Weighted clusters for the spin-1 Heisenberg model in a field on the breathing kagome lattice, J = (1, 0.8), h = 1

Spins 1 sit on the infinite breathing kagome lattice. Its 2D cell has three sites (A1 to A3), and A2(1,−1) is A2 shifted by (1,−1) cells. Each cell's six bonds form two symmetry classes:
class 1, J₁ = 1: A1–A2, A1–A3, A2–A3 (making triangles)
class 2, J₂ = 0.8: A1–A2(1,−1), A1–A3(0,−1), A2–A3(−1,0) (making triangles)
H = Σ J Sᵢ·Sⱼ − h Σ Sᶻᵢ counts each bond once, with h = 1 and ħ = 1. Bound the ground-state energy per site, e.

Bounds are rounded outwards (lower ones down, upper ones up). Unless stated otherwise, gaps and percentages come from the printed numbers.

Let c₁, c₂ be the means of ⟨S·S⟩ over each class and m that of ⟨Sᶻ⟩ over the sites. Then e = c₁ + 0.8 c₂ − m. Let each bond take the field (5/18)|J| from each end. One bond has S·S = −2, −1, 1 at total spin 0, 1, 2, and its lowest levels there are −2, −23/18, 4/9 in class 1; −1.6, −46/45, 16/45 in class 2. Term by term, e ≥ −2 − 1.6 = −3.6000.

Any state bounds e from above. These repeat a unit along the given cell vectors, perhaps with commuting or disjoint gates on top, so that interval arithmetic can evaluate them on the infinite lattice.
optimized unit | repeated by | e ≤
three unentangled spins | (1,0) (0,1) | −0.9925
three spins with 6 commuting gates exp(−iθSᶻSᶻ), one a bond, in local axes | (1,0) (0,1) | −1.2318
two 9-site clusters | (3,−3) (1,1) | −1.2725
two 9-site clusters joined by six 3-site gates | (3,−3) (1,1) | −1.3079

For Anderson's cluster bound, spread one cell's total couplings, 3 for c₁, 2.4 for c₂ and −3 for m, over the matching terms in a cluster, to make an operator W. Averaged over its symmetry copies, ⟨W⟩ = 3e in the ground state, so e ≥ λ/3 for its lowest eigenvalue λ. The weights can be tuned, and other terms added with weights that cancel over equivalent places, since neither changes that average. These are five of 35 clusters tried with tuned weights, each the best trade-off of bound and simplicity in its size range, except III, picked as a weaker contrast:
I, A1 with its four neighbours: A1, A2, A3, A3(0,−1), A2(1,−1)
II, a class-2 triangle with three of its six neighbours: A1, A3(0,−1), A2(1,−1), A2, A3, A1(0,−1)
III, a hexagon: A1, A2, A3(−1,0), A1(−1,0), A2(0,−1), A3(0,−1)
IV, A1 with two of its four neighbours and four further sites: A1, A3(0,−1), A2(1,−1), A2(0,−1), A3(1,−1), A1(0,−1), A1(1,−1)
V, a class-2 triangle with its six neighbours: A1, A3(0,−1), A2(1,−1), A2, A3, A1(0,−1), A2(0,−1), A1(1,−1), A3(1,−1)

The table has certified lower bounds on e, with the number of free weights in brackets. The gap is from a row's best bound to the best trial state's energy, relative to that energy's magnitude, 1.3079.
cluster | sites | bonds by class | equal weights | tuned weights | added one- and two-site terms | added three-site terms | gap | seconds
I | 5 | 3+3 | −1.7032 | −1.5251 (4) | −1.5003 (16) | −1.4917 (24) | 14% | 2
II | 6 | 4+3 | −1.8149 | −1.5245 (10) | −1.4950 (63) | −1.4820 (195) | 13% | 21
III | 6 | 3+3 | −2.5956 | none free | none free | none free | 98% | 0.1
IV | 7 | 6+3 | −1.6154 | −1.4805 (6) | −1.4588 (35) | −1.4476 (103) | 11% | 14
V | 9 | 9+3 | −1.5602 | −1.4525 (2) | −1.4382 (8) | not run | 10% | 25
On V, tuned weights close 43% of the gap from −1.5602 and added one- and two-site terms 5.7%. The 5 sites of I beat the 6 of III by 1.1039.

Number the sites of V from 1 to 9. Each row's terms share its weight evenly.
for | terms | equal weight | mean in a ground state of that W | tuned weight
c₁ | 1–4, 1–5, 2–6, 2–7, 3–8, 3–9 | 2 | −0.268 | 2.25
c₁ | 4–5, 6–7, 8–9 | 1 | −1.333 | 0.75
c₂ | 1–2, 1–3, 2–3 | 2.4 | −0.894 | 2.4
m | 1, 2, 3 | −1 | 0.066 | −1.76
m | 4, 5, 6, 7, 8, 9 | −2 | 0.301 | −1.24
Equal weights let c₁ be −1.333 on 4–5 but −0.268 on the equivalent 1–4. Tuning gives these two terms the weights 0.25 and 0.38, and both means become −0.759 in a mixture of the tuned W's lowest states. For total Sᶻ = −1, 0, 1, 2, 3, W's lowest levels are −3.9948, −4.3444, −4.3581, −4.3577, −4.2835, and no other sector goes below the least of them. With these rounded weights, interval Cholesky factorization proves W ≥ −4.3581, so e ≥ −1.4527. The table's −1.4525 comes from a separate certificate, with the weights tuned to seven decimals.

That optimum still tells apart operators that the lattice makes equivalent. Added terms equalize the sets (a), (b) and (c) in turn, each the best of up to four tried, using four of the six further free weights.
set | added terms | mean just before its turn | weight
(a) | Sᶻ₁(Sᶻ₄)², Sᶻ₁(Sᶻ₅)², Sᶻ₂(Sᶻ₆)², Sᶻ₂(Sᶻ₇)², Sᶻ₃(Sᶻ₈)², Sᶻ₃(Sᶻ₉)² | 0.092 | 0.048
(a) | (Sᶻ₁)²Sᶻ₄, (Sᶻ₁)²Sᶻ₅, (Sᶻ₂)²Sᶻ₆, (Sᶻ₂)²Sᶻ₇, (Sᶻ₃)²Sᶻ₈, (Sᶻ₃)²Sᶻ₉ | 0.058 | −0.937
(a) | Sᶻ₄(Sᶻ₅)², (Sᶻ₄)²Sᶻ₅, Sᶻ₆(Sᶻ₇)², (Sᶻ₆)²Sᶻ₇, Sᶻ₈(Sᶻ₉)², (Sᶻ₈)²Sᶻ₉ | 0.075 | 0.889
(b) | (Sᶻ₁)²(Sᶻ₄)², (Sᶻ₁)²(Sᶻ₅)², (Sᶻ₃)²(Sᶻ₉)², (Sᶻ₂)²(Sᶻ₆)², (Sᶻ₂)²(Sᶻ₇)², (Sᶻ₃)²(Sᶻ₈)² | 0.419 | 0.573
(b) | (Sᶻ₄)²(Sᶻ₅)², (Sᶻ₆)²(Sᶻ₇)², (Sᶻ₈)²(Sᶻ₉)² | 0.362 | −0.573
(c) | SˣSˣ + SʸSʸ on 1–4, 1–5, 2–6, 2–7, 3–8, 3–9 | −0.536 | −0.305
(c) | SˣSˣ + SʸSʸ on 4–5, 6–7, 8–9 | −0.471 | 0.305
The five earlier weights are now 2.529, 0.471, 2.4, −2.126, −0.874. With this rounding, W ≥ −4.3199, so e ≥ −1.4400, a gain of 0.0127. With unrounded weights, the three steps bring 36.7%, 20.7% and 42.6% of the gain. The table's −1.4382 comes from a separate certificate, with all eight free weights tuned to seven decimals.

The best lower bound is the table's entry for V with added one- and two-site terms, whose certificate isn't printed. So −1.4382 ≤ e ≤ −1.3079, which is 0.3154 to 0.4457 below the unentangled state's −0.9925. Diagonalizing 9 sites with periods (1,1) (1,−2) gives an uncertified −1.3857.
uncertified mean | optimum of cluster V | best trial state | difference × coefficient in e
c₁ | −0.7406 | −0.6525 | 0.0881
c₂ | −0.6961 | −0.5761 | 0.0960
m | 0.1406 | 0.1946 | −0.0540
The last column adds up to 0.1301, which differs from cluster V's gap of 0.1303 owing to rounding.

Retuning cluster IV, without added terms, at other values of h gives these bounds, beside its uncertified means:
h | e ≥ | c₁ | c₂ | m
0.25 | −1.4193 | −0.84 | −0.71 | 0.04
0.5 | −1.4313 | −0.83 | −0.72 | 0.06
0.75 | −1.4500 | −0.80 | −0.73 | 0.09
1.25 | −1.5210 | −0.73 | −0.71 | 0.18
1.5 | −1.5679 | −0.70 | −0.69 | 0.21
2 | −1.7043 | −0.59 | −0.56 | 0.33
Used as a trial state at another h, the original ground state has energy e + (−m)(h − 1), which can't be below that row's bound. Since e ≤ −1.3079, h = 2 gives m ≤ (−1.7043 + 1.3079)/(−1) ≤ 0.397 and h = 0.25 gives m ≥ (−1.4193 + 1.3079)/0.75 ≥ −0.149.